Confining the equilibrium size of ¹Σg⁺ in two electrons on six charges 1/2 (line)

Two electrons move in the continuum around fixed point charges: X(1), X(2), X(3), X(4), X(5) and X(6) lie on a line in that order, with spacing R. In atomic units Ĥ = h₁ + h₂ + 1/r₁₂ + C/R, with h = −∇²/2 − (1/2)/r_X(1) − (1/2)/r_X(2) − (1/2)/r_X(3) − (1/2)/r_X(4) − (1/2)/r_X(5) − (1/2)/r_X(6). Here C/R is the centres' exact repulsion, so C is 5·(1/4)/1 + 4·(1/4)/2 + 3·(1/4)/3 + 2·(1/4)/4 + (1/4)/5 = 2.175. The point group is D∞h, of whose rotations about the z axis only multiples of 45° are used to sort the states. E(R) is the lowest level in ¹Σg⁺ (totally symmetric). Where is its minimum, with the shape held fixed?

Bounds are rounded outwards (lower ones down, upper ones up), and each chord's constant term comes from its rounded slope. Gaps and percentages come from the printed numbers, and the gaps are rounded up.

At each size, h is replaced by certified lower bounds on its levels, and 1/r₁₂ by the smaller (Q r₁₂ Q)⁻¹ on a set Q of orbital pairs. That is Bazley's lower bound on E, and it also gives a ρ below the next level. A normalized ψ of K correlated Gaussians gives the upper bound λ, with residual r = (Ĥ − λ)ψ. For a shift c that makes Ĥ + c positive, (Ĥ − E)(Ĥ − ρ)/(Ĥ + c) ≥ 0. This weighted form of Temple's inequality puts E within the gap μ(ρ + c)/(ρ − λ) of λ, for a certified μ ≥ ⟨r|(Ĥ + c)⁻¹|r⟩, rounded up far enough to cover the rounding of λ. An uncertified scan with a small basis locates the well and guides the choice of sizes. At R = 2.31, where ρ = −0.299 and c = 1.489:

K | λ | weighted gap
8 | −0.4542 | 0.0148·1.19/0.1552 ≤ 0.1135
16 | −0.4594 | 0.00437·1.19/0.1604 ≤ 0.0325
32 | −0.46087 | 0.00101·1.19/0.16187 ≤ 0.00743
64 | −0.46122 | 0.000160·1.19/0.16222 ≤ 0.00118
128 | −0.461271 | 1.69×10⁻⁵·1.19/0.162271 ≤ 0.000124
256 | −0.4612766 | 1.57×10⁻⁶·1.19/0.1622766 ≤ 0.0000116

The well's lowest upper bound is U = −0.4612766, at R = 2.31. Other sizes, each with its own c, can do with fewer Gaussians where they lie well above that:

R | Bazley | ρ | K | λ | weighted gap | best lower bound L | seconds
0.7 | 0.1005 | 0.905 | 8 | 0.1305 | 0.0135·3.298/0.7745 ≤ 0.0575 | 0.1005 | 15
1.5 | −0.4228 | −0.122 | 32 | −0.41625 | 0.000861·1.538/0.29425 ≤ 0.00451 | −0.42076 | 17
2.05 | −0.4612 | −0.269 | 128 | −0.4584842 | 1.45×10⁻⁵·1.261/0.1894842 ≤ 0.0000965 | −0.4585807 | 38
2.23 | −0.4632 | −0.291 | 256 | −0.4610463 | 1.57×10⁻⁶·1.204/0.1700463 ≤ 0.0000112 | −0.4610575 | 92
2.285 | −0.4633 | −0.297 | 256 | −0.4612550 | 1.50×10⁻⁶·1.202/0.1642550 ≤ 0.0000110 | −0.4612660 | 94
2.31 | −0.4632 | −0.299 | 256 | −0.4612766 | 1.57×10⁻⁶·1.19/0.1622766 ≤ 0.0000116 | −0.4612882 | 90
2.335 | −0.4633 | −0.301 | 256 | −0.4612557 | 1.54×10⁻⁶·1.178/0.1602557 ≤ 0.0000114 | −0.4612671 | 110
2.39 | −0.4628 | −0.305 | 256 | −0.4610707 | 1.50×10⁻⁶·1.175/0.1560707 ≤ 0.0000113 | −0.4610820 | 110
2.6 | −0.4610 | −0.320 | 128 | −0.458912 | 1.73×10⁻⁵·1.134/0.138912 ≤ 0.000142 | −0.459054 | 37
3.5 | −0.4383 | −0.341 | 32 | −0.4365 | 0.00106·1.068/0.0955 ≤ 0.0119 | −0.4383 | 17
7.5 | −0.3429 | −0.328 | 8 | −0.3376 | 0.00615·1.132/0.0096 ≤ 0.7252 | −0.3429 | 27
16 | −0.2864 | −0.285 | 8 | −0.28589 | 0.000281·1.31/0.00089 ≤ 0.41361 | −0.2864 | 32

Scaling lengths by R turns R²Ĥ into a kinetic energy plus R times a fixed potential, so R²E is concave and lies above its chords. Between sizes a and b, R²(E − U) is therefore at least its own chord less |U|(R − a)(b − R). Give each size with L > U the reach w = R√((L − U)/|U|), rounded down. By Cauchy–Schwarz, E stays above U between two sizes whose reaches add up to more than the step between them:

R | L − U | w | w + next w, against the step
0.7 | 0.5617766 | 0.772 | 1.216 > 0.8
1.5 | 0.0405166 | 0.444 | 0.6 > 0.55
2.05 | 0.0026959 | 0.156 | 0.2046 > 0.18
2.23 | 0.0002191 | 0.0486 | 0.0595 > 0.055
2.285 | 0.0000106 | 0.0109 | —
2.31 | −0.0000116 | no reach | —
2.335 | 0.0000095 | 0.0105 | 0.0595 > 0.055
2.39 | 0.0001946 | 0.049 | 0.229 > 0.21
2.6 | 0.0022226 | 0.18 | 0.961 > 0.9
3.5 | 0.0229766 | 0.781 | 4.571 > 4
7.5 | 0.1183766 | 3.79 | 13.64 > 8.5
16 | 0.1748766 | 9.85 | —

For small R, uniting the centres and dropping the electrons' repulsion (1s², charge 3) gives E ≥ −9 + 2.175/R, which is at least 1.87 up to R = 0.2. Its reach there is 0.449, and 1.221 > 0.5 joins it to R = 0.7. For large R, the lowest level of h is above −0.2297 at R = 16 and never falls on stretching (Lieb and Simon), so from there on E ≥ −0.4594 > U. Over all R, then, E is lowest between R = 2.285 and 2.335 (±1.1%). The chords there, rounded down to R²E ≥ 2.4455509 − 2.1242558R and 2.4774896 − 2.1380821R, keep E above −0.461294 and −0.461294, so that minimum is in [−0.461294, −0.4612766]. The minimum is between 0.2112766 and 0.211294 below separated centres with one 1s electron on a charge 1/2 and one 1s electron on another charge 1/2 (−1/8 − 1/8 = −0.25), a depth known to ±0.0041%. Other ways of breaking up, or of changing shape, may lie lower. Bazley's bounds alone first exceed U at R = 2.05 and 2.6, going outwards.